Rydberg blockade on an 18-site patch of the triangular lattice, at detuning Δ = 0.5

18 atoms sit on a triangular grid of spacing 1 (dots are empty):
 1   .   .   2   .
   3   4   5   6   7
 .   8   9  10  11
  12  13  14  15  16
17   .   .  18   .
A radius of 1.3 blockades 33 pairs. No such pair may be doubly excited. In units of half the Rabi frequency, H = −Σ σˣᵢ − Δk on the allowed configurations, where k counts excited atoms and Δ = 0.5. Bound the lowest energy E₀.

Bounds, including those on Hψ/ψ, ⟨k⟩ and the cliques' levels, are rounded outwards (lower ones down, upper ones up). Widths come from the printed bounds.

Keeping the blockade only inside the cliques {1}, {2,5,6}, {3,4,8}, {7}, {9,13,14}, {10,11,15}, {12,17}, {16}, {18} enlarges the space, which can only lower the energy. Each clique is then a superatom whose drive grows as √size, with lowest level −(0.5 + √(0.25 + 4×3))/2 = −2, −(0.5 + √(0.25 + 4×2))/2 > −1.687 and −(0.5 + √(0.25 + 4×1))/2 > −1.281, so E₀ ≥ −4×2 − 1.687 − 4×1.281 = −14.811.

Off-diagonal elements are ≤ 0, so E₀ ≥ min Hψ/ψ for any ψ > 0 (Barta). The N(k) configurations with k excitations leave at most F(k) atoms free to be excited. Take ψ = 0.84ᵏ. Then Hψ/ψ (last column) is lowest for an excited set that leaves the most free:
k | N | such a set | its free atoms | F | −k/0.84 − 0.5k − 0.84F ≥
0 | 1 | {} | {1…18} | 18 | −15.12
1 | 18 | {1} | {2,4…18} | 16 | −15.14
2 | 120 | {1,17} | {2,4…11,13,14,15,16,18} | 14 | −15.15
3 | 384 | {1,2,7} | {4,8,9,10,12…18} | 11 | −14.32
4 | 641 | {1,2,7,16} | {4,8,9,10,12,13,14,17,18} | 9 | −14.33
5 | 569 | {1,2,7,16,17} | {4,8,9,10,13,14,18} | 7 | −14.34
6 | 269 | {1,2,7,10,16,18} | {4,8,12,13,17} | 5 | −14.35
7 | 72 | {1,2,4,7,10,16,18} | {12,13,17} | 3 | −14.36
8 | 12 | {1,2,4,7,10,13,16,17} | {18} | 1 | −14.37
9 | 1 | {1,2,4,7,10,13,16,17,18} | {} | 0 | −15.22
So this ψ gives E₀ ≥ −15.22. From above, ψ = 0.8ᵏ weights the rows by N×0.64ᵏ ≈ 1, 11.5, 49.2, 101, 108, 61.1, 18.5, 3.17, 0.338, 0.0180. The unrounded weights give ⟨k⟩ ≥ 3.635, so E₀ ≤ −(0.5 + 2/0.8)⟨k⟩ ≤ −10.90.

Now let ψ be any function of k. Barta gives E₀ ≥ −14.38 if every ratio r(k) = ψ(k+1)/ψ(k) has F(k)r(k) ≤ 14.38 − 0.5k − k/r(k−1). Rounding each down:
  r(0) = 14.38/18 → 0.798
  r(1) = (14.38 − 0.5 − 1/0.798)/16 → 0.789
  r(2) = (14.38 − 1 − 2/0.789)/14 → 0.774
  r(3) = (14.38 − 1.5 − 3/0.774)/11 → 0.818
  r(4) = (14.38 − 2 − 4/0.818)/9 → 0.832
  r(5) = (14.38 − 2.5 − 5/0.832)/7 → 0.838
  r(6) = (14.38 − 3 − 6/0.838)/5 → 0.844
  r(7) = (14.38 − 3.5 − 7/0.844)/3 → 0.862
  r(8) = (14.38 − 4 − 8/0.862)/1 → 1.099
and finally 14.38 − 4.5 − 9/1.099 ≈ 1.7 ≥ 0. This is a tridiagonal eigenproblem with squared off-diagonals (k+1)F(k) = 18, 32, 42, 44, 45, 42, 35, 24, 9. Rayleigh's upper bound replaces F(k) by its mean (k+1)N(k+1)/N(k), giving 18, 2²×120/18 ≈ 26.7, 3²×384/120 ≈ 28.8, 4²×641/384 ≈ 26.7, 5²×569/641 ≈ 22.2, 6²×269/569 ≈ 17.0, 7²×72/269 ≈ 13.1, 8²×12/72 ≈ 10.7, 9²×1/12 ≈ 6.75.

Or each excited atom brings its own factor:
atoms | neighbours | factor | true occupation ≈
1, 17 | 1: {3} | 1.08 | 0.53
2, 18 | 2: {5,6} | 1.01 | 0.56
7, 16 | 7: {6,11} | 1.04 | 0.58
3, 12 | 3: {1,4,8} | 0.5 | 0.05
4, 13 | 4: {3,5,8,9} | 0.96 | 0.41
5, 14 | 5: {2,4,6,9,10} | 0.49 | 0.02
6, 15 | 6: {2,5,7,10,11} | 0.41 | 0.01
8 | 8: {3,4,9,12,13} | 0.49 | 0.05
11 | 11: {6,7,10,15,16} | 0.41 | 0.01
9 | 9: {4,5,8,10,13,14} | 0.5 | 0.02
10 | 10: {5,6,9,11,14,15} | 0.96 | 0.48
Of the 2087 configurations, none is worse than the first of these three:
  {2,3,9,11,12,18} excited, none free: −3 − 2/1.01 − 3/0.5 − 1/0.41 ≥ −13.420
  {1,5,8,11,14,17} excited, none free: −3 − 2/1.08 − 3/0.49 − 1/0.41 ≥ −13.414
  {2,3,7,9,12,16,18} excited, none free: −3.5 − 2/1.01 − 3/0.5 − 2/1.04 ≥ −13.404
So E₀ ≥ −13.420, against −15.22 with one factor.

Barta's and Rayleigh's bounds, each optimized separately, with parameters counted after symmetry and widths relative to the 7.4442 that driving provably gains below −4.5:
  ψ(k), from the two tridiagonal eigenvalues (9 parameters): [−14.3717, −10.9967], 45%
  a factor per excited atom (11 parameters, 0.1 s): [−13.3671, −11.9177], 19%
  × a function of k (19 parameters, 0.1 s): [−12.7684, −11.9246], 11%
  × a factor per free atom (27 parameters, 0.3 s): [−12.1203, −11.9421], 2.4%
  × pair factors at distance 2 in the blockade graph (52 parameters, 0.8 s): [−12.0133, −11.9435], 0.94%
  eigenvector (all 2087 configurations): [−11.9443, −11.9442]

Elsewhere ψ(k) gives [−4.04, −3.66] at Δ = −4, [−12.11, −9.32] at Δ = 0, [−23.31, −20.71] at Δ = 2 and [−180.46, −180.33] at Δ = 20. For large Δ the ends approach −9Δ − 9/Δ and −9Δ − 6.75/Δ.